Three different atoms in a one-dimensional trap

Atoms A, B and C of masses 6, 1 and 2 move on a continuous line, each in a harmonic trap with ħ = ω = 1. Pairs repel by gδ(x − x′), with g(AB) = 2, g(AC) = 5 and g(BC) = 3. E is the lowest level of odd parity of the internal motion, without the centre of mass's ½.

Bounds are rounded outwards (lower ones down, upper ones up). Gaps come from the printed numbers.

In mass-scaled coordinates this is a plane oscillator, where a pair of reduced mass μ makes a δ line of strength γ = g√μ: 2√(6/7) = 1.8516 for AB, 5√(3/2) = 6.1237 for AC and 3√(2/3) = 2.4495 for BC. Each ordering fills a wedge of angle φ, with cos²φ = (6/7) × (3/2)/6² = 1/28 (79.11°) for BAC, cos²φ = (6/7) × (2/3)/1² = 4/7 (40.89°) for ABC and cos²φ = (3/2) × (2/3)/2² = 1/4 (60.00°) for ACB. Free levels are 2, 2, 4, 4, 4, 4, 6, 6, …, and hard cores on all three pairs give 1 + 180°/79.11° in BAC, so 2 ≤ E ≤ 3.276.

In the free states with (1, 0) and (0, 1) quanta along and across AB, √π V = 1.8516 × [[1, 0], [0, 0]] + 6.1237 × [[1/28, 0.1856], [0.1856, 27/28]] + 2.4495 × [[4/7, −0.4949], [−0.4949, 3/7]] ≈ [[3.470, −0.076], [−0.076, 6.955]], with eigenvalues 3.468 and 6.957, so first order estimates 2 + 3.468/√π = 3.957, beyond even the hard-core value.

Weinstein weakens each line by letting it act on only n Hermite modes. With G their free resolvent, each negative eigenvalue of 1/γ + G(ε) is a level lifted above ε. Take ε = 2.87 and the mode x exp(−x²/2), which leaves 1.37 for the motion across. On one line G = Γ(−0.435)/2Γ(0.065) = −0.12178. Between lines whose directions differ by θ, √π G = Σⱼ C(2j, j) 4⁻ʲ cos²ʲ⁻¹θ (cos²θ − 2j sin²θ)/(2j + 2 − ε):
AB and AC, θ = 79.11°: √(1/28) × [−1/0.87 − (53/56)/1.13 − (321/6272)/3.13 − 0.00229/5.13 − 9.56×10⁻⁵/7.13 + …], so the whole series gives G = −0.21365
AB and BC, θ = 40.89°: √(4/7) × [−1/0.87 − (1/7)/1.13 − (12/49)/3.13 − (10/49)/5.13 − (50/343)/7.13 + …], so G = −0.61295
AC and BC, θ = 180° − 60.00°: −√(1/4) × [−1/0.87 − (5/8)/1.13 − (33/128)/3.13 − (85/1024)/5.13 − 0.0246/7.13 + …], so G = 0.50932.
On AB, AC and BC, 1/γ + G = [[0.54006 − 0.12178, −0.21365, −0.61295], [−0.21365, 0.16330 − 0.12178, 0.50932], [−0.61295, 0.50932, 0.40825 − 0.12178]], with eigenvalues −0.444, −0.0023 and 1.19. Of two free levels under 2.87, none can stay, so E ≥ 2.87. At 2.92, [[0.467, −0.211, −0.590], [−0.211, 0.090, 0.499], [−0.590, 0.499, 0.335]] lifts one of two, too few.

Rayleigh–Ritz with polynomials in each wedge's polar coordinates gives upper bounds. Gaps are relative to the shift from 2, about 0.879.
n | trial functions | lower | upper | gap | time
1 | 6 | 2.87 | 3.14 | 31% | 0.13 s
2 | 18 | 2.8781 | 2.8830 | 0.56% | 0.14 s
4 | 60 | 2.87880 | 2.87893 | 0.015% | 0.18 s
8 | 126 | 2.878899 | 2.878921 | 0.0025% | 0.26 s
16 | 270 | 2.8789163 | 2.8789201 | 0.00043% | 0.56 s
32 | 432 | 2.87891936 | 2.87892009 | 8.3×10⁻⁵% | 1.2 s
So 2.87891936 ≤ E ≤ 2.87892009. Eight modes give 2.337 without AB (whose trial ⟨V⟩ is 0.223), 2.144 without AC (whose trial ⟨V⟩ is 0.073) and 2.494 without BC (whose trial ⟨V⟩ is 0.019).

The same methods enclose the other low levels of this symmetry.
level | free | bounds (lower at n = 8) | all cores hard
second | 2 | [3.418125, 3.418201] | 1 + 180°/60.00° ≈ 4.000 in ACB
third | 4 | [4.387222, 4.387230] | 3 + 180°/79.11° ≈ 5.275 in BAC
fourth | 4 | [4.829935, 4.830003] | 1 + 180°/40.89° ≈ 5.402 in ABC
fifth | 4 | [5.214451, 5.214453] | 1 + 360°/79.11° ≈ 5.551 in BAC
sixth | 4 | [5.33116, 5.33148] | 3 + 180°/60.00° ≈ 6.000 in ACB

Scaling all couplings:
g(AB), g(AC), g(BC) | lower at n = 16 | upper
0.2, 0.5, 0.3 | 2.1794865 | 2.1794867
1, 2.5, 1.5 | 2.6344617 | 2.6344634
4, 10, 6 | 3.0570254 | 3.0570312
20, 50, 30 | 3.2291883 | 3.2291958